The hyperfine ground state of an organic triplet with 13 nuclei

A spin 1, S₁, has H = Σ A S₁·I (model values, MHz) with 1 × ¹⁴N (I = 1, A = 60), 4 × ¹³C (I = 1/2, A = 50), 2 × ¹⁴N (I = 1, A = 15), 4 × ¹H (I = 1/2, A = 5) and 2 × ¹H (I = 1/2, A = −30). Bound the lowest energy E₀.

Bounds are rounded outwards (lower ones down, upper ones up), term by term in the sums for δ. Errors come from the printed bounds.

E₀ is at least the sum of the minima of H's parts, and for spins a ≤ b a dot product lies between −a(b+1) and ab. Nucleus by nucleus, E₀ ≥ −60×1×(1 + 1) − 4×50×(1/2)×(1 + 1) − 2×15×1×(1 + 1) − 4×5×(1/2)×(1 + 1) − 2×30×1×(1/2) = −430.

Call the groups' total spins S₂ to S₆. A star of bonds has no sign problem, so by Perron–Frobenius the ground state has each at its largest size, K = 1 for S₂, 4×1/2 = 2 for S₃, 2×1 = 2 for S₄, 4×1/2 = 2 for S₅ and 2×1/2 = 1 for S₆. Lieb–Mattis gives its total spin, S = |1 + 2 + 2 + 2 − 1 − 1| = 5. The collinear state gives E₀ ≤ −1×(60×1 + 50×2 + 15×2 + 5×2 + 30×1) = −230, and group by group E₀ ≥ −60×1×(1 + 1) − 50×1×(2 + 1) − 15×1×(2 + 1) − 5×1×(2 + 1) − 30×1×1 = −360.

Slice the couplings into nested layers, each with one coupling to a sum of spins S(…):
  10 S₁·S₂ ≥ −10×1×(1 + 1) = −20
  35 S₁·S(2,3) ≥ −35×1×(3 + 1) = −140
  10 S₁·S(2,3,4) ≥ −10×1×(5 + 1) = −60
  5 S₁·S(2,3,4,5) ≥ −5×1×(7 + 1) = −40
  −30 S₁·S₆ ≥ −30×1×1 = −30
So E₀ ≥ −290.

The negative couplings give at least −30, and the positive ones can be treated better. Split S₁ into 2 spins 1/2, and minimize each alone. For spin 1/2 and A > 0 the ground state has every group up and the central spin down, mixed with single flip-flops. Its energy is −ΣAK/2 − δ, where the secular equation reads δ = Σ A²K/(2ΣAK + 2δ − A). Here 2ΣAK = 400 and A²K = 60²×1 = 3600, 50²×2 = 5000, 15²×2 = 450, 5²×2 = 50. The right side falls with δ, so upper and lower bounds alternate, starting from half the largest A:
  δ ≤ 30 gives δ ≥ 3600/400 + 5000/410 + 450/445 + 50/455 ≥ 9 + 12.19 + 1.01 + 0.1 = 22.3
  δ ≥ 22.3 gives δ ≤ 3600/384.6 + 5000/394.6 + 450/429.6 + 50/439.6 ≤ 9.37 + 12.68 + 1.05 + 0.12 = 23.22
  δ ≤ 23.22 gives δ ≥ 3600/386.44 + 5000/396.44 + 450/431.44 + 50/441.44 ≥ 9.315 + 12.612 + 1.043 + 0.113 = 23.083
  δ ≥ 23.083 gives δ ≤ 3600/386.166 + 5000/396.166 + 450/431.166 + 50/441.166 ≤ 9.323 + 12.621 + 1.044 + 0.114 = 23.102
So E₀ ≥ −30 − 2×(400/4 + 23.102) = −276.204.

From above, couple spins of sizes a and b to c (a ⊗ b → c), step by step. In a coupled state Sᵢ acts as gᵢS(X) (projection theorem), with g = 1 at first. Joining X to Y adds the energy G times the product S(X)·S(Y), where G = Σ A gᵢgⱼ over the bonds between them:
  Align S(1,6) to 2: g = 1/2, inner bonds −30×1 = −30.
  Align S(2,3,4) to 5: g = 1/5 for spin 1 and 2/5 for spin 2.
  S(1,6) with S(2,3,4), 2 ⊗ 5 → 3: product (12 − 6 − 30)/2 = −12, G = 60×(1/5)×(1/2) + 50×(2/5)×(1/2) + 15×(2/5)×(1/2) = 19, energy −228; g scales by (6 − 12)/12 = −1/2 and 3/2.
  S(1,2,3,4,6) with S₅, 3 ⊗ 2 → 5: product (30 − 12 − 6)/2 = 6, G = 5×(−1/4) = −1.25, energy −7.5.
So E₀ ≤ −30 − 228 − 7.5 = −265.5, with S = 5.

Diagonalizing 108 states certifies −274.32 ≤ E₀ ≤ −274.31 MHz. Measured from the upper end, and relative to the 44.31 that it gains below the collinear state, the errors are 351% for nuclei, 193% for groups, 35% for layers, 4.3% for δ and 20% for the coupled state. At total Sᶻ = 5, ⟨Sᶻ⟩ ≈ −0.738 for S₁, 0.850 for S₂, 1.749 for S₃, 1.939 for S₄, 1.989 for S₅ and −0.788 for S₆, which add up to it apart from rounding.